Rydberg blockade on a king's graph with vacancies (13 atoms), at detuning Δ = −1

13 atoms sit on a square grid of spacing 1 (dots are empty):
  1  .  2  3
  4  .  5  6
  7  8  9 10
 11 12  . 13
A radius of 1.6 blockades 25 pairs. No such pair may be doubly excited. In units of half the Rabi frequency, H = −Σ σˣᵢ − Δk on the allowed configurations, where k counts excited atoms and Δ = −1. Bound the lowest energy E₀.

Bounds, including those on Hψ/ψ, ⟨k⟩ and the cliques' levels, are rounded outwards (lower ones down, upper ones up). Widths come from the printed bounds.

Keeping the blockade only inside the cliques {1,4}, {2,3,5,6}, {7,8,11,12}, {9,10,13} enlarges the space, which can only lower the energy. Each clique is then a superatom whose drive grows as √size, with lowest level −(−1 + √(1 + 4×4))/2 > −1.562, −(−1 + √(1 + 4×3))/2 > −1.303 and −(−1 + √(1 + 4×2))/2 = −1, so E₀ ≥ −2×1.562 − 1.303 − 1 = −5.427.

Off-diagonal elements are ≤ 0, so E₀ ≥ min Hψ/ψ for any ψ > 0 (Barta). The N(k) configurations with k excitations leave at most F(k) atoms free to be excited. Take ψ = 0.43ᵏ. Then Hψ/ψ (last column) is lowest for an excited set that leaves the most free:
k | N | such a set | its free atoms | F | −k/0.43 + k − 0.43F ≥
0 | 1 | {} | {1…13} | 13 | −5.59
1 | 13 | {1} | {2,3,5…13} | 11 | −6.06
2 | 53 | {1,13} | {2,3,5,6,7,8,11,12} | 8 | −6.1
3 | 81 | {1,2,10} | {7,8,11,12} | 4 | −5.7
4 | 41 | {1,2,7,9} | {} | 0 | −5.31
So this ψ gives E₀ ≥ −6.10. From above, ψ = 0.4ᵏ weights the rows by N×0.16ᵏ ≈ 1, 2.08, 1.36, 0.332, 0.0269. The unrounded weights give ⟨k⟩ ≥ 1.229, so E₀ ≤ −(−1 + 2/0.4)⟨k⟩ ≤ −4.91.

Now let ψ be any function of k. Barta gives E₀ ≥ −5.93 if every ratio r(k) = ψ(k+1)/ψ(k) has F(k)r(k) ≤ 5.93 + k − k/r(k−1). Rounding each down:
  r(0) = 5.93/13 → 0.4561
  r(1) = (5.93 + 1 − 1/0.4561)/11 → 0.4306
  r(2) = (5.93 + 2 − 2/0.4306)/8 → 0.4106
  r(3) = (5.93 + 3 − 3/0.4106)/4 → 0.4059
and finally 5.93 + 4 − 4/0.4059 ≈ 0.075 ≥ 0. This is a tridiagonal eigenproblem with squared off-diagonals (k+1)F(k) = 13, 22, 24, 16. Rayleigh's upper bound replaces F(k) by its mean (k+1)N(k+1)/N(k), giving 13, 2²×53/13 ≈ 16.3, 3²×81/53 ≈ 13.8, 4²×41/81 ≈ 8.10.

Or each excited atom brings its own factor:
atoms | neighbours | factor | true occupation ≈
1 | 1: {4} | 0.52 | 0.20
13 | 13: {9,10} | 0.5 | 0.16
2, 3 | 2: {3,5,6} | 0.41 | 0.12
4 | 4: {1,7,8} | 0.5 | 0.10
11 | 11: {7,8,12} | 0.39 | 0.12
7 | 7: {4,8,11,12} | 0.38 | 0.08
10 | 10: {5,6,9,13} | 0.41 | 0.09
12 | 12: {7,8,9,11} | 0.39 | 0.09
6 | 6: {2,3,5,9,10} | 0.35 | 0.06
5 | 5: {2,3,6,8,9,10} | 0.35 | 0.05
8 | 8: {4,5,7,9,11,12} | 0.38 | 0.05
9 | 9: {5,6,8,10,12,13} | 0.41 | 0.05
Of the 189 configurations, none is worse than the first of these three:
  {2,10,12} excited, {1,4} free: 3 − 2/0.41 − 1/0.39 − 0.52 − 0.5 ≥ −5.463
  {2,10,11} excited, {1,4} free: 3 − 2/0.41 − 1/0.39 − 0.52 − 0.5 ≥ −5.463
  {2,9,11} excited, {1,4} free: 3 − 2/0.41 − 1/0.39 − 0.52 − 0.5 ≥ −5.463
So E₀ ≥ −5.463, against −6.10 with one factor.

Barta's and Rayleigh's bounds, each optimized separately, with parameters counted after symmetry and widths relative to the 5.0066 that driving provably gains:
  ψ(k), from the two tridiagonal eigenvalues (4 parameters): [−5.9275, −4.9246], 20%
  a factor per excited atom (12 parameters): [−5.4112, −5.0006], 8.2%
  × a function of k (15 parameters): [−5.2476, −5.0018], 4.9%
  × a factor per free atom (23 parameters): [−5.0338, −5.0065], 0.55%
  × pair factors at distance 2 in the blockade graph (40 parameters): [−5.0224, −5.0065], 0.32%
  eigenvector (all 189 configurations): [−5.0067, −5.0066]

Elsewhere ψ(k) gives [−2.90, −2.63] at Δ = −4, [−7.79, −6.40] at Δ = 0, [−12.89, −11.19] at Δ = 2 and [−80.80, −80.40] at Δ = 20. For large Δ the ends approach −4Δ − 16/Δ and −4Δ − 8.10/Δ.